Weighted cluster bounds for the attractive Hubbard model on the checkerboard lattice at n = 2/3

Spin-½ electrons move on an infinite two-dimensional lattice with sites A and B in each cell. Each cell's bonds, with the far end's cell offset in brackets, are of two types:
  α (sides): A–B, A–B(1,0), B–A(0,1), A–B(1,−1)
  β (diagonals): A–A(1,0), B–B(0,1)
Each site has six bonds.

  H = −Σ_bonds t T_ij + Σ_sites U d_i,

with T_ij = Σ_σ (c†_iσ c_jσ + h.c.), n_i = n_i↑ + n_i↓ and d_i = n_i↑ n_i↓. Here t = 1 and U = −6. There are n = 2/3 electrons per site, or 4/3 per cell, and e is the ground-state energy per site. How well do clusters of 2 to 8 sites, and stars, bound e from below?

Bounds are rounded outwards (lower ones down, upper ones up), and levels are rounded down unless marked “about”. Unless stated otherwise, gaps and percentages come from the printed numbers.

Single bonds. Sharing each site's terms equally among its bonds writes H − μ Σ n_i, with μ = −7.7, as a sum of two-site operators h.
  α, 4 per cell: h = −T_12 − (d_1 + d_2) + (77/60)(n_1 + n_2). Its covalent and even ionic singlets form [[77/30, −2], [−2, 47/30]]. With N = 0 to 4 electrons the lowest levels are 0, 17/60, 31/15 − 0.5√17 ≥ 0.0051, 1.85 and 47/15.
  β, 2 per cell: the same h as α.
A cell has ⟨Σ n_i⟩ = 4/3, so e ≥ [4 × (0) + 2 × (0) − 7.7 × 4/3]/2 ≥ −5.1334.

Stars. Give each site its own terms, with μ = −3.4, and half of each of its bonds. Its neighbours then enter through a single orbital 2, with hopping ½√(Σt²).
  Σt² = 6 × 1², so h = −√1.5 T_12 − 6 d_1 + 3.4 n_1, with lowest levels 0, 1.7 − 0.1√439 ≥ −0.3953, −1.0563, 2.1 − 0.1√319 ≥ 0.3139 and 0.8 for N = 0 to 4.
So e ≥ [2 × (−1.0563) − 3.4 × 4/3]/2 ≥ −3.3230.

Upper bounds come from trial states. Uncorrelated sites, filled at random so as to minimize just the on-site terms, have energy −2. A BCS state (on-site pair amplitudes up to 0.31) gives e ≤ −2.8966. Separate strips holding 7/9 of the bonds, in matrix-product states of bond dimension 50, give e ≤ −2.8299. A gap is the distance from a lower bound to −2.8966, relative to the energy −2 + 2.8966 = 0.8966 gained over the uncorrelated sites.

Anderson's clusters. Averaging a ground state over the lattice's symmetries keeps its energy and gives equivalent terms equal means. All sites are equivalent. So if a cluster operator h has the same total coefficient, for each type of term, as one cell of H − μ Σ n_i, then 2e − (4/3)μ = ⟨h⟩, which is at least the lowest level λ of h over all sectors of particle number and Sᶻ. Each bound has its own best μ, and a cluster's means refer to a mixture of the lowest states of h with the right density. The table gives the lower bound on e when each total is shared equally, and when the shares are optimized. Sites are named by position, so B10 is site B of cell (1,0).
row | sites | shape | bonds | largest sector | equal weights | optimized | gap | seconds
(a) | A01 B10 A11 | triangle | 2α 1β | 9 | −4.8285 | −4.8285 | 215% | <0.1
(b) | A01 B10 A11 B11 | complete graph | 4α 2β | 36 | −3.7954 | −3.7954 | 100% | <0.1
(c) | A01 B01 B10 A11 B11 | four triangles, one dangling site | 5α 2β | 100 | −3.9394 | −3.6674 | 86% | 0.2
(d) | A01 B01 A02 B10 A11 B11 | four triangles, 4-ring | 7α 2β | 400 | −3.8164 | −3.5591 | 74% | 0.4
(e) | A01 A02 B10 A11 B11 A12 | five triangles | 6α 3β | 400 | −3.9609 | −3.5897 | 77% | 0.6
(f) | A01 A02 B10 A11 B11 A12 B12 | eight triangles | 8α 4β | 1225 | −3.6748 | −3.3204 | 47% | 2
(g) | A01 B01 A02 B10 A11 B11 A12 B12 | eight triangles, 4-ring | 10α 4β | 4900 | −3.6558 | −3.3036 | 45% | 10
With equal weights (c), (d) and (e) each lose to some smaller cluster. Optimized, (d) with 6 sites beats every equal-weight row.

Number the sites as listed, from 1. Row (c) has bonds α 12 13 15 34 45, β 14 35. Its optimized weights, at μ = −2.58, round to
  h = −0.83 T_12 − 2.02(T_13 + T_15)/2 − 1.15(T_34 + T_45)/2 − 1.33 T_14 − 0.67 T_35 − 6.86 d_1 + 0.17 d_2 − 3.2(d_3 + d_5)/2 − 2.11 d_4 + 3.4 n_1 + 0.15 n_2 + 0.92(n_3 + n_5)/2 + 0.69 n_4.
With 0, 1, 2, … electrons the lowest levels are about 0.00, −1.51, −3.893, −3.896, −3.895, −3.79, −3.74, −3.55, −3.49, −2.25, −1.68. The proved minimum gives e ≥ [−3.8959 − 2.58 × 4/3]/2 ≥ −3.6680. A separate certificate, not shown, has less rounded coefficients, and its own minimum over all particle numbers gives −3.6674.

Row (d) has bonds α 12 14 16 23 36 45 56, β 15 46. Its optimized weights, at μ = −3.23, round to
  h = −1.32(T_12 + T_36)/2 − 1.53(T_14 + T_56)/2 − 0.76 T_16 − 0.17 T_23 − 0.22 T_45 − 2(T_15 + T_46)/2 − 9.31(d_1 + d_6)/2 + 0.22(d_2 + d_3)/2 − 2.91(d_4 + d_5)/2 + 4.8(n_1 + n_6)/2 + 0.3(n_2 + n_3)/2 + 1.36(n_4 + n_5)/2.
The levels are about 0.00, −0.98, −2.802, −2.812, −2.813, −2.812, −2.786, −2.56, −2.45, −1.36, −0.79, 0.28, 0.92. The proved minimum gives e ≥ [−2.8130 − 3.23 × 4/3]/2 ≥ −3.5599. A separate certificate with less rounded coefficients gives −3.5591.

Row (f) has bonds α 13 15 25 27 34 45 56 67, β 14 26 35 57. In its certificate, at μ = −3.32, h is the sum over rows of the coefficient times the average of the operators.
operators | equal share | mean at equal shares (uncertified) | optimized coefficient, rounded
T_ij on α bonds, total −4:
  T_13, T_27, T_34, T_67 | 1/2 | 0.94 | 0
  T_15, T_25, T_45, T_56 | 1/2 | 0.70 | −4
T_ij on β bonds, total −2:
  T_14, T_26 | 1/2 | 0.94 | 0
  T_35, T_57 | 1/2 | 0.70 | −2
d_i, total −12:
  d_1, d_2, d_4, d_6 | 4/7 | 0.21 | 0
  d_3, d_7 | 2/7 | 0.21 | 0
  d_5 | 1/7 | 0.14 | −12
n_i, total 6.64:
  n_1, n_2, n_4, n_6 | 4/7 | 0.68 | 0
  n_3, n_7 | 2/7 | 0.68 | 0
  n_5 | 1/7 | 0.61 | 6.64
The levels are about 0.00, −0.81, −2.214, −2.214, −2.214, −2.214, −2.214, −2.214, −2.214, −2.214, −2.214, −2.214, −2.214, 0.33, 1.28. The proved minimum gives e ≥ [−2.2142 − 3.32 × 4/3]/2 ≥ −3.3205. Keeping more decimals of the minimum gives −3.3204. Equal weights let ⟨T_14⟩ exceed ⟨T_35⟩ by 0.24, and the optimum brings both to about 0.67.

Reweighting (f) gains 0.3544, or 46% of its gap at equal weights. By the unrounded bounds of separate runs, reweighting only T_ij gives 19% of that gain, only d_i gives 2% and only n_i gives under 1%. Reweighting all but T_ij gives 5%, all but d_i gives 28% and all but n_i gives 19%.

The gap 0.4238 of (f) splits among the terms of H by the difference of their uncertified means:
term | coefficient per site | mean in the bound | in the best trial state | part of the gap
T_ij on α bonds | −2 | 0.6656 | 0.5384 | 0.2544
T_ij on β bonds | −1 | 0.6656 | 0.5724 | 0.0932
d_i | −6 | 0.2206 | 0.2079 | 0.0762

Result: −3.3036 ≤ e ≤ −2.8966, a gap of 45%. The lower bound comes from row (g), by a separate certificate that is not shown.